Bounds on ground-state correlations in the extended Hubbard model on the chain at n = 1

Spin-½ electrons move on an infinite one-dimensional lattice. The bonds are j–(j+1). Each site has two bonds.

  H = Σ_bonds [−t T_ij + V q_i q_j] + Σ_sites (U/2) q_i²,

with T_ij = Σ_σ (c†_iσ c_jσ + h.c.) and q_i = n_i − 1. Here t = 1, V = 0.5 and U = 4. There is n = 1 electron per site, and e is the ground-state energy per site. What can be proved about ⟨q_0²⟩ and ⟨S_0·S_1⟩, with S_i the spin at i, and about other local means, in any ground state averaged over the translations and point symmetries of H?

Bounds and proved ranges are rounded outwards (lower ends down, upper ends up). Percentages and ratios come from the printed numbers.

Averaging also over spin rotations and the particle–hole symmetry changes none of the means bounded here. The state's expectation values (moments) have the given density, and obey four more kinds of constraint. Minimizing and maximizing a mean over all symmetric moments that do so is a semidefinite program, whose dual certifies the range.

Positivity: ⟨O†O⟩ ≥ 0 for every O on one bond, and for all linear combinations of the following. Operators are taken from windows: those of radius 0 to 7, counted in bonds, around the sites 0 1 2 3 4 hold 5, 7, 9, 11, 13, 15, 17 and 19 sites. The largest supplies c_i; b_i. That of radius 6 supplies S_i; {n_i, n_i²}; c_i c_i; c†_i c_j; c_i c_j; q_i c_j; S_i c_j; c†_i c_j c_j; S_i S_j. Here a pair i, j is a bond; b_iσ = (2n_i,−σ − 1)c_iσ. Adjoints and all spin components are included. Positivity is also imposed for all O on the sites 0 1 2 3. These involve 743 moments and give e ≥ −0.6415.

Energy: a ground state lies below every trial state. Uncorrelated sites, filled at random so as to minimize just the on-site terms, have energy 0. A Hartree–Fock state in a doubled cell (local spins up to 0.36, hardly any net spin) gives e ≤ −0.5212. Matrix-product states of bond dimension 16, 40 and 100 give e ≤ −0.6180, −0.6201 and −0.6202. So the moments' energy is held below −0.6202.

Stationarity: ⟨[H, O]⟩ = 0 for every number-conserving O. A search among O of low degree gave four independent equations with no new moments, raising the bound to −0.6411.

Stability: the state is a ground state of H − μN for some chemical potential μ, so ⟨O†[H − μN, O]⟩ ≥ 0. This is imposed for linear combinations of one-site operators from the window of radius 6. Particle–hole symmetry allows μ = 0, so they may add or remove particles. For Hermitian O it is the sum rule ⟨[O, [H, O]]⟩ ≥ 0:
  O = q_0 gives 2⟨T_01⟩ ≥ 0.

The table has the proved ranges as constraints are added, and then as some are weakened again.
constraints | ⟨q_0²⟩ | ⟨S_0·S_1⟩ | seconds
single bonds and energy | 0.028 to 0.747 | −0.729 to −0.060 | <0.1
positivity and energy | 0.159 to 0.303 | −0.354 to −0.259 | 5
+ stationarity | 0.202 to 0.271 | −0.329 to −0.271 | 5
+ stability | 0.202 to 0.271 | −0.329 to −0.271 | 5
all four, with the mean-field ceiling −0.5212 | 0.156 to 0.345 | −0.355 to −0.181 | 6
no energy ceiling | 0.000 to 0.347 | −0.357 to 0.250 | 5
no energy ceiling and no stability | 0.000 to 1.000 | −0.358 to 0.250 | 4
For ⟨q_0²⟩, stationarity narrows the range by 52%. With no ceiling it is 5.0 times as wide, and there stability cuts 65% of the range. For ⟨S_0·S_1⟩, stationarity narrows the range by 39%. With no ceiling it is 10 times as wide.

With all constraints, and P_ij = c†_i↑ c†_i↓ c_j↓ c_j↑ + h.c., the proved ranges are these, beside uncertified values.
mean | bonds apart | proved range | best trial state | mean field
⟨q_0²⟩ | 0 | 0.202 to 0.271 | 0.224 | 0.242
⟨T_01⟩ | 1 | 0.978 to 1.105 | 1.019 | 0.949
⟨T_03⟩ | 3 | −0.392 to −0.078 | −0.211 | −0.131
⟨S_0·S_1⟩ | 1 | −0.329 to −0.271 | −0.307 | −0.213
⟨S_0·S_2⟩ | 2 | 0.018 to 0.146 | 0.095 | 0.130
⟨S_0·S_3⟩ | 3 | −0.249 to 0.038 | −0.089 | −0.131
⟨S_0·S_4⟩ | 4 | −0.158 to 0.232 | 0.056 | 0.129
⟨q_0 q_1⟩ | 1 | −0.124 to −0.092 | −0.100 | −0.113
⟨q_0 q_2⟩ | 2 | −0.030 to 0.014 | −0.005 | −0.006
⟨q_0 q_3⟩ | 3 | −0.057 to 0.051 | −0.004 | −0.002
⟨q_0 q_4⟩ | 4 | −0.058 to 0.057 | −0.001 | −0.0003
⟨P_01⟩ | 1 | 0.090 to 0.111 | 0.097 | 0.113
⟨P_02⟩ | 2 | −0.028 to 0.005 | −0.009 | −0.006
⟨P_03⟩ | 3 | −0.042 to 0.054 | 0.004 | 0.002

The sign of the spin correlation is antiferromagnetic for ⟨S_0·S_1⟩, and ferromagnetic for ⟨S_0·S_2⟩, and left open for ⟨S_0·S_3⟩ and ⟨S_0·S_4⟩. The ranges exclude the mean-field value of ⟨T_01⟩, ⟨S_0·S_1⟩ and ⟨P_01⟩. The energy itself is known to 3.4% of the 0.6202 gained over the uncorrelated sites: −0.6411 ≤ e ≤ −0.6202.